Be³⁺ in a spherical cavity with a screening cloud: hypervirial bounds

In atomic units, H = −½∇² − 4/r + 1.125 − (3/128)r² acts in the 3D continuum region r < 4, with ψ = 0 at r = 4. The terms after the first two are the potential of a uniform cloud of charge −3 that fills the ball. Use moments of the density to locate E, the second level with ℓ = 3, and its force on the wall at r = R = 4, meaning −∂E/∂R at fixed potential. Levels are counted within that sector.

Bounds, including intermediate ones, are rounded outwards (lower ones down, upper ones up). Gaps come from the printed numbers.

With r = 4x and e = 32E, u = r × (radial function) obeys −u″ + Qu = eu, where Q = 12/x² − 32/x + 36 − 12x². Let ∫u² dx = 1 and w = u′(1)². For g(0) = 0, the commutator with g∂ + ∂g gives ⟨Dg⟩ = g(1)w, where Dg = ½g‴ + 2(e − Q)g′ − Q′g. So
  g = x: w = 2e + 32⟨1/x⟩ − 72 + 48⟨x²⟩
  g = x²: w = 4e⟨x⟩ − 24⟨1/x⟩ + 96 − 144⟨x⟩ + 72⟨x³⟩
  g = x³: w = 6e⟨x²⟩ − 45 + 160⟨x⟩ − 216⟨x²⟩ + 96⟨x⁴⟩
  g = x⁴: w = 8e⟨x³⟩ − 60⟨x⟩ + 224⟨x²⟩ − 288⟨x³⟩ + 120⟨x⁵⟩
  g = x⁵: w = 10e⟨x⁴⟩ − 66⟨x²⟩ + 288⟨x³⟩ − 360⟨x⁴⟩ + 144⟨x⁶⟩
  g = x⁶: w = 12e⟨x⁵⟩ − 60⟨x³⟩ + 352⟨x⁴⟩ − 432⟨x⁵⟩ + 168⟨x⁷⟩
  g = x⁷: w = 14e⟨x⁶⟩ − 39⟨x⁴⟩ + 416⟨x⁵⟩ − 504⟨x⁶⟩ + 192⟨x⁸⟩
  g = x⁸: w = 16e⟨x⁷⟩ + 480⟨x⁶⟩ − 576⟨x⁷⟩ + 216⟨x⁹⟩
If Dg > 0 inside and g(1) ≤ 0, the two sides have opposite signs, so no level has that e. Dg is linear in e, so checking two energies excludes all between. The windows below are placed knowing the levels, from local-energy bounds.

g = x − 16x² + 119x³ − 464x⁴ + 974x⁵ − 1105x⁶ + 638x⁷ − 147x⁸ has g(1) = 0 and
  x·Dg = e(2x − 64x² + 714x³ − 3712x⁴ + 9740x⁵ − 13260x⁶ + 8932x⁷ − 2352x⁸) + 416 − 6963x + 49184x² − 193876x³ + 479292x⁴ − 753058x⁵ + 687088x⁶ − 251856x⁷ − 100968x⁸ + 122496x⁹ − 31752x¹⁰.
At e = 41 that is 416 − 6881x + 46560x² − 164602x³ + 327100x⁴ − 353718x⁵ + 143428x⁶ + 114356x⁷ − 197400x⁸ + 122496x⁹ − 31752x¹⁰, which stays above 0.32 on 0 < x < 1, coming closest near x = 0.75.
At e = 51 that is 416 − 6861x + 45920x² − 157462x³ + 289980x⁴ − 256318x⁵ + 10828x⁶ + 203676x⁷ − 220920x⁸ + 122496x⁹ − 31752x¹⁰, which stays above 0.61 on 0 < x < 1, coming closest near x = 0.82.
This excludes 41 ≤ e ≤ 51.

g = 5x − 78x² + 509x³ − 1648x⁴ + 2398x⁵ − 4874x⁷ + 6675x⁸ − 3815x⁹ + 828x¹⁰ has g(1) = 0 and
  x·Dg = e(10x − 312x² + 3054x³ − 13184x⁴ + 23980x⁵ − 68236x⁷ + 106800x⁸ − 68670x⁹ + 16560x¹⁰) + 2032 − 30753x + 191552x² − 637124x³ + 1159632x⁴ − 624330x⁵ − 2225344x⁶ + 5776908x⁷ − 5800928x⁸ + 2039736x⁹ + 845640x¹⁰ − 915600x¹¹ + 218592x¹².
At e = 56 that is 2032 − 30193x + 174080x² − 466100x³ + 421328x⁴ + 718550x⁵ − 2225344x⁶ + 1955692x⁷ + 179872x⁸ − 1805784x⁹ + 1773000x¹⁰ − 915600x¹¹ + 218592x¹², which stays above 1.8 on 0 < x < 1, coming closest near x = 0.25.
At e = 63 that is 2032 − 30123x + 171896x² − 444722x³ + 329040x⁴ + 886410x⁵ − 2225344x⁶ + 1478040x⁷ + 927472x⁸ − 2286474x⁹ + 1888920x¹⁰ − 915600x¹¹ + 218592x¹², which stays above 0.85 on 0 < x < 1, coming closest near x = 0.25.
This excludes 56 ≤ e ≤ 63.

Local-energy bounds show that the second level is the only one between e = 63 and 114, with the next Δ ≈ 71.7 higher. For each degree of g, linear programs extend chains of excluded windows inwards from those two values until the steps become small, each aimed part of the way to the known level and checked exactly. On what is left, any g with g(1) = 1 puts w between the extremes of Dg.
degree | new windows | e ≥ | e ≤ | gap/Δ | w ≥ | w ≤ | seconds
4 | 0 | 63 | 114 | 0.71 | – | – | 0.05
6 | 0 | 63 | 114 | 0.71 | – | – | 0.07
8 | 0 | 63 | 114 | 0.71 | – | – | 0.1
10 | 5 | 71 | 114 | 0.60 | – | – | 0.2
12 | 12 | 76.8 | 81.5 | 0.066 | 163.9 | 173.6 | 0.5
14 | 11 | 78.00 | 78.45 | 0.0063 | 166.32 | 167.26 | 0.7
16 | 11 | 78.220 | 78.249 | 4.0e-4 | 166.778 | 166.837 | 0.9
The best of these give 2.44437 ≤ E ≤ 2.44529, and the force w/(2R³) = w/128 lies between 1.30295 and 1.30342.

The eigenfunction has e ≈ 78.2, ⟨1/x⟩ ≈ 1.994, ⟨x⟩ ≈ 0.5831 and ⟨x²⟩ ≈ 0.3859 (uncertified), so the first relation reads w ≈ 156.4 + 63.8 − 72.0 + 18.5 ≈ 167.